Do 6dσ and 6hδ cross in OH⁸⁺?

An electron in ℝ³ has H = −½Δ − 8/r_A − 1/r_B in atomic units, with A and B fixed R apart. In ξ = (r_A+r_B)/R and η = (r_B−r_A)/R, the level 6dσ has axial angular momentum m = 0, 3 nodes in ξ and 2 nodes in η, and 6hδ has m = 2, no node in ξ and 3 nodes in η (the names are those of the united atom). Are their energies E(R) ever equal?

Bounds are rounded outwards (lower ones down, upper ones up). The column "apart by at least" and the percentage come from the printed bounds.

6dσ starts from charge 9's 6d as −9/8 − (2/35)R². 4sσ, 5pσ and 6dσ never cross, so at large R they end at −2 (n = 4 on A), −32/25 (n = 5 on A) and −8/9 (n = 6 on A), 6dσ with parabolic numbers n₁ = 3, n₂ = 2. There it is about −8/9 − 1/R + 9/(8R²).
6hδ starts from charge 9's 6h as −9/8 − 0.002797R². 3dδ, 4fδ, 5gδ and 6hδ never cross, so at large R they end at −32/9 (n = 3 on A), −2 (n = 4 on A), −32/25 (n = 5 on A) and −8/9 (n = 6 on A), 6hδ with parabolic numbers n₁ = 0, n₂ = 3. There it is about −8/9 − 1/R − 27/(8R²).
These series put 6dσ lower at small R and 6hδ lower at large R.

With E = −2p²/R², 2r_Ar_B(H−E) is the sum of X = −∂(ξ²−1)∂ + m²/(ξ²−1) + p²(ξ²−1) − 9Rξ on ξ > 1 and Y = −∂(1−η²)∂ + m²/(1−η²) + p²(1−η²) − 7Rη on |η| < 1. 6dσ pairs X's fourth eigenvalue α with Y's third β, and 6hδ the lowest with the fourth. As α + β grows with p and vanishes at the level, a level is above a trial energy exactly when its α + β > 0 there. On Laguerre and Legendre series, X and Y are diagonal plus a sum of squares. Dropping the squares beyond a cut gives exact floors under α and β, and zeroing the coefficients beyond it gives ceilings.
At R = 1.5 and p = 1.13, 6dσ has α ≤ −8.88 and β ≤ 8.71, so α + β ≤ −0.17; 6hδ has α ≥ −30.9 and β ≥ 31.0, so α + β ≥ 0.1. So 6dσ < −2(1.13/1.5)² < 6hδ.
At R = 2 and p = 1.5, 6dσ has α ≥ −9.53 and β ≥ 9.72, so α + β ≥ 0.19; 6hδ has α ≤ −32.0 and β ≤ 31.8, so α + β ≤ −0.2. So 6hδ < −2(1.5/2)² < 6dσ.
Hence they cross between 1.5 and 2. At 2, cuts at N Laguerre and L Legendre terms give:
N | L | 6hδ | 6dσ | apart by at least | time
5 | 5 | [−1.26, −1.11] | [−1.29, −1.07] | overlap | 20 ms
6 | 7 | [−1.1361, −1.1349] | [−1.1175, −1.1158] | 0.0174 | 20 ms
6 | 9 | [−1.1350, −1.1349] | [−1.1161, −1.1160] | 0.0188 | 20 ms

Bisecting [1.5, 2], with cuts that enclose each level to 1/30 of their difference before rounding:
R | 6dσ | 6hδ | lower | N, L (each the larger of the two levels')
1.8 | [−1.1271, −1.1269] | [−1.1334, −1.1332] | 6hδ | 7, 8
1.6 | [−1.1390, −1.1389] | [−1.1318, −1.1316] | 6dσ | 7, 8
1.7 | [−1.13289, −1.13288] | [−1.13249, −1.13247] | 6dσ | 7, 9
1.75 | [−1.1300, −1.1299] | [−1.1329, −1.1328] | 6hδ | 7, 8
1.72 | [−1.13171, −1.13168] | [−1.13265, −1.13263] | 6hδ | 7, 8
1.71 | [−1.13229, −1.13228] | [−1.13256, −1.13255] | 6hδ | 7, 9
1.705 | [−1.132582, −1.132581] | [−1.132519, −1.132518] | 6dσ | 7, 9
A crossing lies in [1.705, 1.71], a range of 0.29%. The product RE falls as R grows, by the virial theorem, so the energy there is between 1.71×(−1.1323)/1.705 ≥ −1.1357 and 1.705×(−1.1325)/1.71 ≤ −1.1291, using long cuts for 6dσ's floor at 1.71 and its ceiling at 1.705.

There, uncertified, 6dσ has kinetic energy 1.03, ⟨ξ⟩ = 2.86 and ⟨η⟩ = −0.13 in its eigenfunctions of X and Y, and 6hδ has 1.15, 4.31 and −0.06, so the slopes differ by 0.12/1.71 ≈ 0.070.

Since RE falls, on a stretch [x, y] the difference 6dσ − 6hδ is at least (y × 6dσ's floor at y − x × 6hδ's ceiling at x)/y:
on [3.74, 4], (3.74×1.144 − 4×1.049)/4 ≥ 0.0206;
on [3.51, 3.74], (3.51×1.144 − 3.74×1.055)/3.74 ≥ 0.0186;
on [3.31, 3.51], (3.31×1.143 − 3.51×1.061)/3.51 ≥ 0.0168;
on [3.14, 3.31], (3.14×1.143 − 3.31×1.067)/3.31 ≥ 0.0172;
on [2.99, 3.14], (2.99×1.142 − 3.14×1.072)/3.14 ≥ 0.0154;
on [2.86, 2.99], (2.86×1.141 − 2.99×1.076)/2.99 ≥ 0.0153;
on [2.74, 2.86], (2.74×1.14 − 2.86×1.081)/2.86 ≥ 0.0111;
on [2, 2.018], (2×1.134 − 2.018×1.116)/2.018 ≥ 0.00788.
With 12 more such stretches, not shown, that excludes a crossing from 2 to 4.